Is the CCSD density matrix that of any state? H₂BNCH₂ with C–H at 2.2 Å, (10e, 10o)

The model geometry is C2v, with these bond lengths in Å: C–N 1.25; B–N 1.36; C–H1, C–H2 1.10; B–H3, B–H4 1.20. Angles: C–N–B 180°, H1–C–N 122°, H3–B–N 119°. Dihedral: H1–C–B–H3 −90°. From there C–H1 and C–H2 are set to 2.2 Å, the pieces moving rigidly. H is the Coulomb Hamiltonian of 10 electrons in the 10 natural orbitals of a ¹A₁ CASSCF/def2-SVP solution, with 6 inner orbitals (5 a₁, 1 b₁) kept full. This finite model is defined by its integrals in double precision, and its lower bounds say nothing about the continuum.

Orbitals (C2v labels; main atomic weights; outer means beyond the valence shells):
1 (a₁): σ(B–N); N 2p 43%, B 2p 27%
2 (b₂): π(C–N, B–N); N 2p 68%, C 2p 22%
3 (a₁): on C; C 2s 56%, C 2p 33%
4 (b₁): π(C–N); N 2p 62%, C 2p 36%
5 (b₂): σ(C–H); H1/H2 1s 90%
6 (a₁): σ*(C–H); H1/H2 1s 89%
7 (b₂): mixed; C 2p 71%, N 2p 18%
8 (b₁): π*(C–N); C 2p 61%, N 2p 35%
9 (a₁): σ*(B–N); B 2p 35%, B 2s 25%, N 2p 18%
10 (b₂): partly outer N p

The determinant Φ with occupations |2222200000⟩ lies at −118.8648 hartree. E is H's lowest singlet eigenvalue, in millihartree (mEh) from there, and −E will be called the correlation energy. Which positivity conditions do the CCSD moments break, and does that take the CCSD energy below E?

Energy bounds are rounded outwards (lower ones down, upper ones up), and the Hartree–Fock, MP2, CCSD and CCSD(T) energies towards E. The bounds' gaps, and the percentages that follow, come from the printed numbers.

⟨H⟩ is linear in the one- and two-electron density matrices (the moments), so its minimum under conditions that every state obeys is a lower bound, here certified in interval arithmetic. The minimizing moments are called the optimum. With annihilators a, occupations n = a†a and their total N, ⟨B†B⟩ ≥ 0 for any linear combination B of monomials aa (D), a†a† (Q) or a†a (G). For aaa (T1) or a†aa (T2), the three-electron terms cancel in ⟨B†B + BB†⟩ ≥ 0. The moments are spin-invariant, and obey the sum rules ⟨X(N − 10)⟩ = ⟨XS_z⟩ = 0 for X = 1 or a†a.

Full CI (5,068 ¹A₁ functions) gives a state Ψ with the leading weights |2222200000⟩ 0.576, |2222020000⟩ 0.322, |2212111000⟩ 0.025, |2220200200⟩ 0.012, |2121201100⟩ 0.010, |2220020200⟩ 0.0062. Ψ proves E ≤ −275.598 and is numerically exact, so a lower bound's gap to that is its own slack. MP2, CCSD (iterated from the CISD amplitudes) and CCSD(T) are floating-point values for the same H, on the restricted Hartree–Fock solution that Φ relaxes to. Its HOMO–LUMO gap is 0.24 hartree. In mEh from Φ, it lies at −14.166, MP2 at −182.545, CCSD at −270.787 and CCSD(T) at −279.244.

The CCSD moments are symmetrized matrix elements between its left (Λ) and right states. They obey the sum rules and give its energy, but since the two states differ, squares need not be positive. Like the optima, they are uncertified. In this selection, n with no arrow counts both spins, and S is an orbital's spin.
rounded mean of | Ψ | CCSD | DQG+T1+T2 | DQG
n₁ | 1.986 | 1.986 | 1.985 | 1.981
n₂ | 1.956 | 1.966 | 1.953 | 1.943
n₃ | 1.942 | 1.938 | 1.939 | 1.909
n₄ | 1.934 | 1.938 | 1.931 | 1.911
n₅ | 1.277 | 1.285 | 1.280 | 1.330
n₆ | 0.727 | 0.717 | 0.724 | 0.684
n₇ | 0.081 | 0.078 | 0.085 | 0.106
n₈ | 0.072 | 0.065 | 0.076 | 0.097
n₉ | 0.013 | 0.013 | 0.014 | 0.017
n₁₀ | 0.013 | 0.013 | 0.013 | 0.022
a†₆↑a†₆↓a₅↓a₅↑ | −0.462 | −0.461 | −0.460 | −0.439
a†₈↑a†₈↓a₄↓a₄↑ | −0.138 | −0.143 | −0.139 | −0.148
a†₇↑a†₇↓a₃↓a₃↑ | −0.093 | −0.102 | −0.093 | −0.117
S₃·S₆ | −0.017 | −0.019 | −0.017 | −0.027
S₅·S₇ | −0.016 | −0.018 | −0.016 | −0.022

An eigenvalue is the least value of a condition's mean square over B with coefficients of norm 1. For the CCSD moments:
condition | eigenvalue | its operator B
D | −0.0019 | 0.80 a₇↓a₇↑ − 0.38 a₆↓a₆↑ − 0.29 a₅↓a₅↑ + 0.23 a₁₀↓a₇↑ − 0.23 a₁₀↑a₇↓ + …
Q | −0.0022 | 0.73 a†₃↑a†₃↓ − 0.47 a†₅↑a†₅↓ − 0.35 a†₆↑a†₆↓ − 0.20 a†₂↑a†₅↓ + 0.20 a†₂↓a†₅↑ + …
G | −0.0035 | 0.48 a†₃↑a₆↑ + 0.48 a†₃↓a₆↓ − 0.44 a†₅↑a₇↑ − 0.44 a†₅↓a₇↓ − 0.15 a†₄↑a₈↑ + …
T1 | −0.0019 | 0.67 a₆↓a₆↑a₃↑ + 0.44 a₅↓a₅↑a₃↑ + 0.31 a₇↓a₆↑a₅↑ + 0.30 a₆↑a₅↓a₅↑ − 0.17 a₇↑a₆↑a₅↓ + …
T2 | −0.016 | 0.54 a†₅↓a₆↓a₆↑ − 0.42 n₆↓a₅↑ − 0.41 n₆↑a₅↑ + 0.30 n₅↓a₅↑ − 0.20 n₇↑a₅↑ + …

CCSD violates D, for example on orbitals 2 [π(C–N, B–N)], 3 [on C] and 7 [mixed]. Take B₁ = a₂↓a₂↑, B₂ = a₃↓a₃↑ and B₃ = a₇↓a₇↑.
rounded mean of | Ψ | CCSD
B₁†B₁ = n₂↑n₂↓ | 0.9654 | 0.9725
B₂†B₂ = n₃↑n₃↓ | 0.9551 | 0.9502
B₃†B₃ = n₇↑n₇↓ | 0.0160 | 0.0136
B₁†B₂ = a†₂↑a†₂↓a₃↓a₃↑ | 0.0066 | 0.0057
B₁†B₃ = a†₂↑a†₂↓a₇↓a₇↑ | −0.0700 | −0.0598
B₂†B₃ = a†₃↑a†₃↓a₇↓a₇↑ | −0.0925 | −0.1019
For B = B₁ + 2B₂ + 16B₃, the last column gives ⟨B†B⟩ = 0.9725 + 4×0.9502 + 256×0.0136 + 4×0.0057 − 32×0.0598 − 64×0.1019 = −0.1575, against 0.7482 in Ψ.

CCSD violates Q, for example on orbitals 5 [σ(C–H)] and 6 [σ*(C–H)]. Take B₁ = a†₆↑a†₆↓ and B₂ = a†₅↑a†₅↓.
rounded mean of | Ψ | CCSD
B₁†B₁ = (1−n₆↑)(1−n₆↓) = 1 − n₆↑ − n₆↓ + n₆↑n₆↓ | 0.6209 | 0.6227
B₂†B₂ = (1−n₅↑)(1−n₅↓) = 1 − n₅↑ − n₅↓ + n₅↑n₅↓ | 0.3459 | 0.3393
B₁†B₂ = a₆↓a₆↑a†₅↑a†₅↓ = a†₅↑a†₅↓a₆↓a₆↑ | −0.4623 | −0.4610
In the last column the cross term's size exceeds the Cauchy–Schwarz limit √(0.6227×0.3393) = 0.4597. For B = 3B₁ + 4B₂, ⟨B†B⟩ = 9×0.6227 + 16×0.3393 − 24×0.4610 = −0.0309, against 0.0273 in Ψ.

CCSD violates G, for example on orbitals 3 [on C], 5 [σ(C–H)], 6 [σ*(C–H)] and 7 [mixed]. Take B₁ = a†₇↑a₃↓, B₂ = a†₅↑a₆↓ and B₃ = a†₃↑a₇↓.
rounded mean of | Ψ | CCSD
B₁†B₁ = n₃↓(1−n₇↑) = n₃↓ − n₃↓n₇↑ | 0.9501 | 0.9517
B₂†B₂ = (1−n₅↑)n₆↓ = n₆↓ − n₅↑n₆↓ | 0.3559 | 0.3513
B₃†B₃ = (1−n₃↑)n₇↓ = n₇↓ − n₃↑n₇↓ | 0.0196 | 0.0217
B₁†B₂ = a†₃↓a₇↑a†₅↑a₆↓ = −a†₃↓a†₅↑a₇↑a₆↓ | 0.0788 | 0.0865
B₁†B₃ = a†₃↓a₇↑a†₃↑a₇↓ = −a†₃↑a†₃↓a₇↓a₇↑ | 0.0925 | 0.1019
B₂†B₃ = a†₆↓a₅↑a†₃↑a₇↓ = −a†₃↑a†₆↓a₇↓a₅↑ | 0.0619 | 0.0731
For B = B₁ + 2B₂ − 10B₃, the last column gives ⟨B†B⟩ = 0.9517 + 4×0.3513 + 100×0.0217 + 4×0.0865 − 20×0.1019 − 40×0.0731 = −0.0891, against 0.3229 in Ψ.

CCSD violates T1, for example on orbitals 3 [on C], 5 [σ(C–H)], 6 [σ*(C–H)] and 7 [mixed]. Take B₁ = a₅↓a₅↑a₃↑, B₂ = a₆↓a₆↑a₃↑ and B₃ = a₇↓a₆↑a₅↑ (braces are anticommutators).
rounded mean of | Ψ | CCSD
{B₁†, B₁} = n₃↑n₅↑n₅↓ + (1−n₃↑)(1−n₅↑)(1−n₅↓) = 1 − n₃↑ − n₅↑ − n₅↓ + n₃↑n₅↑ + n₃↑n₅↓ + n₅↑n₅↓ | 0.6183 | 0.6114
{B₂†, B₂} = n₃↑n₆↑n₆↓ + (1−n₃↑)(1−n₆↑)(1−n₆↓) | 0.3504 | 0.3518
{B₃†, B₃} = n₅↑n₆↑n₇↓ + (1−n₅↑)(1−n₆↑)(1−n₇↓) | 0.0197 | 0.0235
{B₁†, B₂} = [n₃↑ + (1−n₃↑)]a†₅↑a†₅↓a₆↓a₆↑ = a†₅↑a†₅↓a₆↓a₆↑ | −0.4623 | −0.4610
{B₁†, B₃} = −[n₅↑ + (1−n₅↑)]a†₃↑a†₅↓a₇↓a₆↑ = −a†₃↑a†₅↓a₇↓a₆↑ | 0.0788 | 0.0865
{B₂†, B₃} = [n₆↑ + (1−n₆↑)]a†₃↑a†₆↓a₇↓a₅↑ = a†₃↑a†₆↓a₇↓a₅↑ | −0.0619 | −0.0731
For B = 2B₁ + 3B₂ + 2B₃, the last column gives ⟨B†B + BB†⟩ = 4×0.6114 + 9×0.3518 + 4×0.0235 − 12×0.4610 + 8×0.0865 − 12×0.0731 = −0.0114, against 0.0456 in Ψ.

CCSD violates T2, for example on orbitals 3 [on C], 5 [σ(C–H)], 6 [σ*(C–H)] and 7 [mixed]. Take B₁ = a†₆↓a₅↑a₃↑, B₂ = a†₅↓a₆↑a₃↑ and B₃ = a†₃↓a₇↑a₃↑.
rounded mean of | Ψ | CCSD
{B₁†, B₁} = n₃↑n₅↑(1−n₆↓) + (1−n₃↑)(1−n₅↑)n₆↓ = n₆↓ + n₃↑n₅↑ − n₃↑n₆↓ − n₅↑n₆↓ | 0.61764 | 0.61098
{B₂†, B₂} = n₃↑(1−n₅↓)n₆↑ + (1−n₃↑)n₅↓(1−n₆↑) | 0.34992 | 0.35186
{B₃†, B₃} = n₃↑(1−n₃↓)n₇↑ + (1−n₃↑)n₃↓(1−n₇↑) | 0.02039 | 0.02443
{B₁†, B₂} = −[n₃↑ + (1−n₃↑)]a†₅↑a†₅↓a₆↓a₆↑ = −a†₅↑a†₅↓a₆↓a₆↑ | 0.46232 | 0.46105
{B₁†, B₃} = −[n₃↑ + (1−n₃↑)]a†₃↓a†₅↑a₇↑a₆↓ = −a†₃↓a†₅↑a₇↑a₆↓ | 0.07881 | 0.08648
{B₂†, B₃} = −[n₃↑ + (1−n₃↑)]a†₃↓a†₆↑a₇↑a₅↓ = −a†₃↓a†₆↑a₇↑a₅↓ | 0.06191 | 0.07307
For B = 2B₁ − 3B₂ + 2B₃, the last column gives ⟨B†B + BB†⟩ = 4×0.61098 + 9×0.35186 + 4×0.02443 − 12×0.46105 + 8×0.08648 − 12×0.07307 = −0.00922, against 0.04112 in Ψ.

The lower bounds L are:
conditions | L | gap over −E | seconds
DQ | −2416.329 | 777% | 0.3
DQG | −303.831 | 10% | 0.4
DQG+T1 | −286.125 | 3.8% | 1.2
DQG+T1+T2 | −277.258 | 0.60% | 9.6
Each comes with an identity ⟨H⟩ − L = a sum of squares, which holds for any moments that obey the sum rules. Split by condition, the certificates found give, in mEh:
certificate | moments | D | Q | G | T1 | T2 | rounding | ⟨H⟩ − L
DQ | Ψ | 1044.531 | 1096.199 | – | – | – | 0.001 | 2140.731
DQ | CCSD | 1045.680 | 1099.862 | – | – | – | 0.000 | 2145.542
DQG | Ψ | 3.139 | 5.609 | 19.485 | – | – | 0.000 | 28.233
DQG | CCSD | 2.709 | 5.472 | 24.863 | – | – | 0.000 | 33.044
DQG+T1 | Ψ | 0.461 | 0.541 | 3.884 | 5.640 | – | 0.001 | 10.527
DQG+T1 | CCSD | 0.412 | −0.295 | 8.290 | 6.930 | – | 0.001 | 15.338
DQG+T1+T2 | Ψ | 0.007 | 0.058 | 0.367 | 0.110 | 1.118 | 0.000 | 1.660
DQG+T1+T2 | CCSD | −0.004 | −0.300 | 1.724 | 0.388 | 4.663 | 0.000 | 6.471

CCSD is at least 4.811 mEh above E (about 1.7% of −E), although no state has its moments. Only DQG+T1+T2 shows that CCSD(T) is below E, and puts it at least 1.986 mEh below (about 0.72% of −E). MP2 is at least 93.053 mEh above E (about 34% of −E).